Spectral gap of a quantum graph with 14 vertices and 19 wires

The wires are AK, BD, BL, CD, CJ, DE, EF, FM, GJ, HI, HK, IK of length 1; AB, AC, CF, EG, GH, IN, JK of length 3. The Hamiltonian is −d²/dx², with ψ continuous and outgoing slopes that add up to zero at each vertex, so λ₁ = 0. Bound the gap λ₂. Does an extra wire raise it or lower it?

Bounds are rounded outwards (lower ones down, upper ones up). Percentages and ratios come from the printed bounds.

Cutting BL, FM or IN disconnects the graph, so rearrangement compares it only with an interval of the same length 33 (Nicaise): λ₂ ≥ π²/1089 ≥ 0.00906.

From above, take ψ linear on each wire, with A = 1, B = −3, C = −3, D = −4, E = −5, F = −6, G = −1, H = 5, I = 6, J = −1, K = 4, L = −4, M = −6, N = 12.

wire | ℓ | ∫ψ′² | ∫ψ | ∫ψ²
AB | 3 | 16/3 | −3 | 7
AC | 3 | 16/3 | −3 | 7
AK | 1 | 9 | 5/2 | 7
BD | 1 | 1 | −7/2 | 37/3
BL | 1 | 1 | −7/2 | 37/3
CD | 1 | 1 | −7/2 | 37/3
CF | 3 | 3 | −27/2 | 63
CJ | 1 | 4 | −2 | 13/3
DE | 1 | 1 | −9/2 | 61/3
EF | 1 | 1 | −11/2 | 91/3
EG | 3 | 16/3 | −9 | 31
FM | 1 | 0 | −6 | 36
GH | 3 | 12 | 6 | 21
GJ | 1 | 0 | −1 | 1
HI | 1 | 1 | 11/2 | 91/3
HK | 1 | 1 | 9/2 | 61/3
IK | 1 | 4 | 5 | 76/3
IN | 3 | 12 | 27 | 252
JK | 3 | 25/3 | 9/2 | 13
all | 33 | 226/3 | −3 | 606

With its mean removed, λ₂ ≤ (226/3)/(606 − (−3)²/33) = 2486/19989 ≤ 0.1244.

On all such functions, ∫ψ′² − 0.12∫ψ² has the diagonal (1.387, 2.133, 2.347, 2.88, 2.133, 2.133, 1.387, 2.133, 2.133, 2.133, 3.093, 0.96, 0.96, 0.2133) and the off-diagonals −1.02 for ℓ = 1 and −0.3933 for ℓ = 3. Of its pivots 1.39, 2.02, 2.23, 1.85, 1.57, 1.24, 1.22, 2.01, 1.61, 0.098, −13.9, 0.471, 0.361, 0.0056, one is negative, so these functions' gap exceeds 0.12. The rest of a general ψ vanishes at the vertices, adds its energy without a cross term, and costs at least π²/9. By Cauchy–Schwarz, 1/λ₂ ≤ 1/0.12 + 9/π², so λ₂ ≥ 0.1081. Dividing the wires into equal elements, the same two arguments give:

length | nodes | lower | upper | width/upper | time
1 | 28 | 0.1140 | 0.1155 | 1.3% | 3 ms
1/2 | 61 | 0.11427 | 0.11462 | 0.31% | 4 ms
1/4 | 127 | 0.114323 | 0.114406 | 0.073% | 10 ms
1/8 | 259 | 0.114334 | 0.114355 | 0.018% | 50 ms

On a wire of length ℓ, a solution of energy k² is fixed by its end values, which allows an exact count. The number of levels below k² is Σ⌊kℓ/π⌋ plus the number of negative Gaussian pivots of the vertex matrix with diagonal Σ cot kℓ and off-diagonals −1/sin kℓ.

Here every kℓ is below π, so only the pivots count.

k | pivots, A to N | count
0.33813 | 4.09, 5.97, 6.57, 5.47, 4.65, 3.65, 3.59, 5.92, 4.78, 0.228, −54.9, 1.39, 1.07, 8.0×10⁻⁵ | 1
0.33814 | 4.09, 5.97, 6.57, 5.47, 4.65, 3.65, 3.59, 5.92, 4.78, 0.228, −55.0, 1.39, 1.07, −1.3×10⁻⁵ | 2

The count alone gives 0.1143318 ≤ λ₂ ≤ 0.1143387, and its lower bound is 13 times the first one. The elements' best lower bound is sharper, so in all 0.114334 ≤ λ₂ ≤ 0.1143387.

An extra wire adds both a connection and some length. The same count is repeated for four of the 91 pairs of vertices, starting where the trial ψ differs most.

added | ℓ | trial ψ at its vertices | new λ₂ ≥ | new λ₂ ≤ | change of midpoint
FN | 1 | −6, 12 | 0.22116 | 0.22117 | +93%
FN | 3 | −6, 12 | 0.18453 | 0.18454 | +61%
FN | 8 | −6, 12 | 0.082468 | 0.082469 | −28%
CH | 1 | −3, 5 | 0.15406 | 0.15407 | +35%
CH | 3 | −3, 5 | 0.13351 | 0.13352 | +17%
CH | 8 | −3, 5 | 0.11446 | 0.11447 | +0.11%
AH | 1 | 1, 5 | 0.12087 | 0.12088 | +5.7%
AH | 3 | 1, 5 | 0.11354 | 0.11355 | −0.69%
AH | 8 | 1, 5 | 0.093822 | 0.093823 | −18%
BL | 1 | −3, −4 | 0.11214 | 0.11215 | −1.9%
BL | 3 | −3, −4 | 0.10484 | 0.10485 | −8.3%
BL | 8 | −3, −4 | 0.066909 | 0.066910 | −41%

Among these, the largest rise is 93%, for FN of length 1, and the largest fall is 41%, for BL of length 8.